Free energy of a spin-1/2 Heisenberg cluster of seven sites

Quantum spins a, b, c, d, e, f, g of size 1/2 have H = ΣJ S·S′ = −(a·b + c·d + d·e) + a·e + a·f + a·g + b·c + b·d + b·e. With ħ and Boltzmann's constant 1, bound F = −T ln Z at T = 1.

Bounds are rounded outwards (lower ones down, upper ones up), and the gaps between them come from the printed numbers.

There are 2⁷ = 128 states. With X = S(S + 1) = 3/4, the means mₙ of Hⁿ over them are m₁ = 0, m₂ = ΣJ²XX′/3 = (3×(3/4)² + 6×(3/4)²)/3 = 27/16 and, with three triangles, abe, bcd and bde, m₃ = (2/3)ΣΠ(JX) − ΣJ³XX′/6 = (2/3)(−3×27/64) − (27/16)/6 = −9/8. Exact integer traces give the next ones as 1893/256, −1485/128, 198927/4096, −14007/128.

Adding angular momenta, −a·b ≥ −1/4, a·(e + f + g) ≥ −5/4, b·(c + d + e) ≥ −5/4 and −d·(c + e) ≥ −1/2, so H ≥ −13/4. Likewise −a·b ≤ 3/4, a·(e + f + g) ≤ 3/4, b·(c + d + e) ≤ 3/4 and −d·(c + e) ≤ 1, so H ≤ 13/4.

Z/128 is the mean over the spectrum of φ(x) = exp(−x), whose derivatives alternate in sign. A Gauss, Radau or Lobatto rule replaces the spectrum by a few weighted nodes with the same first K moments. It fixes none, one or both of those two ends as nodes, and the others are the roots of an orthogonal polynomial. By Hermite's remainder it overestimates Z if it has a node at −13/4, and otherwise underestimates it.
K = 2: Radau gives (27/196) φ(−13/4) + (169/196) φ(27/52) ≈ 3.553 + 0.513, so F ≥ −6.255.
   Radau gives (169/196) φ(−27/52) + (27/196) φ(13/4) ≈ 1.449 + 0.005, so F ≤ −5.226.
K = 3: Lobatto gives 0.09565 φ(−13/4) + 0.8415 φ(9/71) + 0.06283 φ(13/4) ≈ 2.467 + 0.741 + 0.002, so F ≥ −6.019.
   Gauss, from the roots of 48x² + 32x − 81, gives 0.3757 φ((−4 − √259)/12) + 0.6243 φ((−4 + √259)/12) ≈ 2.005 + 0.228, so F ≤ −5.655.
K = 4: Radau, from the roots of 7728x² − 3272x − 8667, gives 0.05232 φ(−13/4) + 0.4880 φ(−0.8683) + 0.4597 φ(1.292) ≈ 1.349 + 1.163 + 0.126, so F ≥ −5.823.
   Radau, from the roots of 12720x² + 16904x − 17091, gives 0.27585 φ(−2.0006) + 0.69875 φ(0.6716) + 0.025400 φ(13/4) ≈ 2.039 + 0.357 + 0.001, so F ≤ −5.726.
K = 5: Lobatto, from the roots of 498608x² + 77712x − 595803, gives 0.04276 φ(−13/4) + 0.3929 φ(−1.174) + 0.5528 φ(1.018) + 0.01151 φ(13/4) ≈ 1.103 + 1.271 + 0.200 + 0.0004, so F ≥ −5.798.
   Gauss, from the roots of x³ + 1.2572x² − 3.5438x − 0.99653, gives 0.14255 φ(−2.5106) + 0.5297 φ(−0.2619) + 0.3277 φ(1.515) ≈ 1.755 + 0.688 + 0.072, so F ≤ −5.774.
K = 6: Radau, from the roots of x³ − 0.23587x² − 2.9117x + 0.67796, gives 0.03168 φ(−13/4) + 0.23256 φ(−1.7050) + 0.5133 φ(0.2328) + 0.2225 φ(1.708) ≈ 0.817 + 1.279 + 0.407 + 0.040, so F ≥ −5.786.
   Radau, from the roots of x³ + 1.994466x² − 2.564036x − 1.987140, gives 0.1095182 φ(−2.675244) + 0.45672 φ(−0.5862) + 0.42814 φ(1.267) + 0.0056245 φ(13/4) ≈ 1.5898 + 0.8208 + 0.1206 + 0.0002, so F ≤ −5.780.

Twenty traces took <0.01 s. Gaps are relative to −T ln 128 − F, which is 0.932 at the last row's midpoint.
K | F ≥ | F ≤ | gap
6 | −5.7856 | −5.7808 | 0.52%
7 | −5.78430 | −5.78346 | 0.090%
8 | −5.78376 | −5.78364 | 0.013%
9 | −5.783720 | −5.783702 | 0.0019%
10 | −5.7837069 | −5.7837050 | 0.00020%
11 | −5.78370625 | −5.78370603 | 2.4×10⁻⁵%
For the lower bound at K = 6, the bond-by-bond floor −21/4 gives −5.7940, and the floor −3.11 from a certified diagonalization gives −5.7849.

The susceptibility has χT = tr M²e^(−H/T)/Z, with M = ΣSᶻ. The same rules bound that trace, on the spectrum weighted by M², and it is divided by the opposite bound on Z. The mean of M² over all states is ΣX/3 = 7/4, that of M²H is (2/9)ΣJXX′ = 3/8, and higher powers of H give 141/64, −69/128, 8051/1024, −20057/2048. With K = 12:
T | F ≥ | F ≤ | χT ≥ | χT ≤
4 | −19.630 | −19.629 | 1.634 | 1.635
2 | −10.163 | −10.162 | 1.489 | 1.490
1 | −5.784 | −5.783 | 1.212 | 1.213
1/2 | −4.070 | −4.069 | 1.008 | 1.009
1/4 | −3.497 | −3.494 | 1.08 | 1.10